When does a Dirac level dive? Critical couplings of a hollow shell of charge

In the continuum in three dimensions (ħ = c = 1, unit mass), the radial Dirac equations are G′ + κG/r = (1 + E − V)F and F′ − κF/r = (1 − E + V)G. Here V = −ζf, with f = 1/0.78 for r < 0.78 and 1/r beyond. For κ = −1, 1 and −2, bound the ζ at which the lowest level reaches the lower continuum, E = −1. Errors are relative to that ζ.

Bounds are rounded outwards (lower ones down, upper ones up). Errors come from the printed numbers.

At E = −1, eliminating F leaves the form ∫[(G′ + κG/r)²/(ζf) + (2 − ζf)G²] dr, which is positive until the level dives. Completing the square with any y(r) gives ζ ≥ inf L, where L = (2 + y′ − 2κy/r)/((1 + y²)f). Setting the form to zero for a trial G, with averages in G², gives ζ ≤ (1 + √(1 + PK))/P, with P = ⟨f⟩ and K = ⟨(G′/G + κ/r)²/f⟩. From a simple start, and with coefficients from convex optimization, each step adds the term that does best and can be rounded and proved in interval arithmetic, with near ties going to the shorter formula. A few of the others, picked by rank, are compared with it, using unrounded and uncertified optima. The tables give L at a few radii, the lower bound's error, and the time to round and prove it. Errors are measured from the middle of a validated node count's interval.

Take κ = −1.
1. With y = 0.5, L = (2 + 1/r)/(1.25f) ≥ 2.04, tightest at r ≈ 0.78.
2. Adding r e^(−2r) removes 55% of the error. That gain would be 89% as large with r/√(4 + r²) and 39% with 1/(0.5 + r). With y = 1.6 − 6.1r e^(−2r), y′ + 2y/r = 3.2/r + 6.1(2r − 3)e^(−2r) and L ≥ 2.44, tightest at r ≈ 0.43 and 0.78.
3. Adding r/(0.01 + r²) removes 55% of the error. That gain would be 98% as large with e^(−5r) and 86% with r/(2 + r). With y = 1.63 − 5.4r e^(−2r) − 0.186r/(0.01 + r²), y′ + 2y/r = 3.26/r + 5.4(2r − 3)e^(−2r) − 18.6(3 + 100r²)/(1 + 100r²)² and L ≥ 2.62, tightest at r ≈ 0.11, 0.78 and 2.2.
A node count gives 2.7651 < ζ < 2.7652.
step | L(0.2) | L(0.47) | L(0.79) | L(1.3) | L(2) | error | time
1 | 4.37 | 2.58 | 2.06 | 2.88 | 4.00 | 26% | 10 ms
2 | 3.57 | 2.47 | 2.46 | 2.75 | 2.56 | 12% | 80 ms
3 | 2.80 | 2.71 | 2.64 | 2.85 | 2.64 | 5.2% | 0.2 s
G = r e^(−1.6r) has P ≈ 1.04453 and K = ⟨1.6²/f⟩ ≈ 2.72910, so ζ ≤ 2.837 (2.6%). G = r^(3/2) e^(−2.3r) has P ≈ 1.08572 and K = ⟨(0.5/r − 2.3)²/f⟩ ≈ 2.86426, so ζ ≤ 2.789 (0.86%).

Take κ = 1.
1. With y = −0.5, L = (2 + 1/r)/(1.25f) ≥ 2.04, tightest at r ≈ 0.78.
2. Adding e^(−2r) removes 88% of the error. That gain would be 99.5% as large with r/(0.1 + r). With y = 0.39 − 4.2e^(−2r), y′ − 2y/r = −0.78/r + 8.4(1 + r)e^(−2r)/r and L ≥ 3.15, tightest at r ≈ 0.78 and 1.6.
A node count gives 3.3017 < ζ < 3.3018.
step | L(0.2) | L(0.49) | L(0.81) | L(1.3) | L(2) | error | time
1 | 4.37 | 2.52 | 2.10 | 2.88 | 4.00 | 38% | 10 ms
2 | 3.61 | 3.24 | 3.22 | 3.24 | 3.35 | 4.6% | 0.1 s
G = r² e^(−2.1r) has P ≈ 0.913706 and K = ⟨(3/r − 2.1)²/f⟩ ≈ 3.60702, so ζ ≤ 3.363 (1.9%). G = r³ e^(−3.2r) has P ≈ 0.961916 and K = ⟨(4/r − 3.2)²/f⟩ ≈ 3.96013, so ζ ≤ 3.320 (0.55%).

Take κ = −2.
1. With y = 0.7, L = (2 + 2.8/r)/(1.49f) ≥ 2.92, tightest at r ≈ 0.78.
2. Adding r/(0.25 + r²) removes 69% of the error. That gain would be 88% as large with r e^(−2r). With y = 2.3 − 1.9r/(0.25 + r²), y′ + 4y/r = 9.2/r − 7.6(5 + 12r²)/(1 + 4r²)² and L ≥ 3.44, tightest at r ≈ 0.78 and 2.6.
3. Adding e^(−2r) removes 34% of the error. That gain would be 101% as large with r/(4 + r²) (a longer formula, which leaves nearly the same error). With y = 1.9 − 1.12r/(0.25 + r²) − 1.25e^(−2r), y′ + 4y/r = 7.6/r − 4.48(5 + 12r²)/(1 + 4r²)² + (2.5 − 5/r)e^(−2r) and L ≥ 3.52, tightest at r ≈ 0.78 and 1.9.
A node count gives 3.6752 < ζ < 3.6753.
step | L(0.3) | L(0.61) | L(0.89) | L(1.3) | L(2) | error | time
1 | 5.93 | 3.45 | 3.07 | 3.62 | 4.56 | 21% | 10 ms
2 | 4.32 | 3.58 | 3.66 | 3.72 | 3.50 | 6.4% | 0.1 s
3 | 3.59 | 3.90 | 3.63 | 3.60 | 3.53 | 4.2% | 0.1 s
G = r² e^(−2.4r) has P ≈ 0.993920 and K = ⟨2.4²/f⟩ ≈ 6.38602, so ζ ≤ 3.734 (1.6%). G = r³ e^(−3.7r) has P ≈ 1.05351 and K = ⟨(1/r − 3.7)²/f⟩ ≈ 6.97674, so ζ ≤ 3.693 (0.48%).

The local and trial bounds alone prove that κ = −1 dives before κ = 1, and prove that κ = 1 dives before κ = −2.